Anisotropic two-mode Rabi model with a Kerr term: bounds on ⟨b†b⟩

A doublet (σz = ±1, σ₊ = σ₋† = |↑⟩⟨↓|) couples to untruncated oscillators a and b. In units of a's quantum,
H = a†a + b†b + 0.1σz + 0.25a†²a² + 0.6(abσ₊ + a†b†σ₋) + 0.3(a†b†σ₊ + abσ₋).
Enclose ⟨b†b⟩ in the lowest of the states that H connects to |0,1,↓⟩ (no quanta in a, one in b).

Bounds are rounded outwards (lower ones down, upper ones up), and pivots are rounded down. Widths come from the printed numbers.

abσ₊ annihilates |0,1,↓⟩, and a†b†σ₊ and a†b†σ₋ alternately generate |0,1,↓⟩, |1,2,↑⟩, |2,3,↓⟩, |3,4,↑⟩, |4,5,↓⟩, …. In this chain d(n) = ⟨n|H|n⟩ and β(n) = ⟨n−1|H|n⟩², counting sites from 0.
|2j,2j+1,↓⟩: d(2j) = 2j + (2j+1) − 0.1 + 0.25(2j)(2j−1) = j² + 3.5j + 0.9, β(2j) = 0.36(2j+1)(2j).
|2j+1,2j+2,↑⟩: d(2j+1) = (2j+1) + (2j+2) + 0.1 + 0.25(2j+1)(2j) = j² + 4.5j + 3.1, β(2j+1) = 0.09(2j+2)(2j+1).
Thus d = 0.9, 3.1, 5.4, 8.6, 11.9, 16.1, 20.4, 25.6, … and β = 0, 0.18, 2.16, 1.08, 7.2, 2.7, 15.12, 5.04, ….

The lowest state is a trial state for H + εb†b, whose lowest level therefore obeys E(ε) ≤ E(0) + ε⟨b†b⟩. So E(0) is needed from above, and E(±ε) from below. The state ψ = (100, −23, 8, −1) has Σψ² = 10594 and Σdψ² = 9000 + 1639.9 + 345.6 + 8.6 = 10994.1, and the links subtract 2(2300√0.18 + 184√2.16 + 8√1.08) ≥ 2509, so ⟨H⟩ ≤ (10994.1 − 2509)/10594 ≤ 0.801. Its own value of b†b, (10000 + 1058 + 192 + 4)/10594 ≈ 1.06, is no bound.

For ε = 0.05, d(2j) = j² + 3.6j + 0.95 and d(2j+1) = j² + 4.6j + 3.2. For any weight q > 0, a link can lower the energy by at most qψ(n)² + (β/q)ψ(n−1)², by a completed square. So H ≥ diag R, with R(n) = d(n) − q(n) − β(n+1)/q(n+1) and q(0) = 0. The weights q(2j) = 1.25(2j+1) and q(2j+1) = 1.25(2j+2) give, for n ≥ 1,
R(2j) = j² + 3.6j + 0.95 − 1.25(2j+1) − 0.072(2j+1) = j² + 0.956j − 0.372,
R(2j+1) = j² + 4.6j + 3.2 − 1.25(2j+2) − 0.288(2j+2) = j² + 1.524j + 0.124.
Beyond site 3, R(n) ≥ R(4) = 5.54 ≥ x = 0.8536, so there the pivots of H − x, eliminated inwards by p(n) = d(n) − x − β(n+1)/p(n+1), are at least q(n). From q(4) = 6.25, rounding down:
p(3): 7.9464 − 7.2/6.25 → 6.7944
p(2): 4.6964 − 1.08/6.7944 → 4.5374
p(1): 2.3464 − 2.16/4.5374 → 1.8703
p(0): 0.0964 − 0.18/1.8703 → 0.0001
All are positive, so E(0.05) ≥ 0.8536.

For ε = −0.05, d(2j) = j² + 3.4j + 0.85 and d(2j+1) = j² + 4.4j + 3. The same q gives R(2j) = j² + 0.756j − 0.472 and R(2j+1) = j² + 1.324j − 0.076. Beyond site 3, R(n) ≥ R(4) = 5.04 ≥ x = 0.7473, and from q(4) = 6.25:
p(3): 7.6527 − 7.2/6.25 → 6.5007
p(2): 4.5027 − 1.08/6.5007 → 4.3365
p(1): 2.2527 − 2.16/4.3365 → 1.7546
p(0): 0.1027 − 0.18/1.7546 → 0.0001
So E(−0.05) ≥ 0.7473.

Hence ⟨b†b⟩ ≥ (0.8536 − 0.801)/0.05 = 1.052 and ⟨b†b⟩ ≤ (0.801 − 0.7473)/0.05 = 1.074. With more digits in the energies, and ⟨b†b⟩ ≈ 1.06 as the scale:
last site kept | ε | lower | upper | width/⟨b†b⟩
1 | ±0.1 | 0.80 | 1.32 | 0.49
1 | ±0.01 | −1.47 | 3.58 | 4.8
1 | ±0.001 | −24.2 | 26.3 | 48
3 | ±0.1 | 1.057 | 1.070 | 0.012
3 | ±0.01 | 1.049 | 1.078 | 0.027
3 | ±0.001 | 0.92 | 1.20 | 0.26
7 | ±0.1 | 1.0591 | 1.0679 | 0.0083
7 | ±0.01 | 1.06280 | 1.06368 | 8.3e-4
7 | ±0.001 | 1.063193 | 1.063280 | 8.2e-5

The curvature −E″(0) ≈ 0.086 adds about 0.086|ε| to the width at small ε, while errors in the energies are divided by |ε|. From the row with last site 7 and ε = ±0.001, 1.063193 ≤ ⟨b†b⟩ ≤ 1.063280.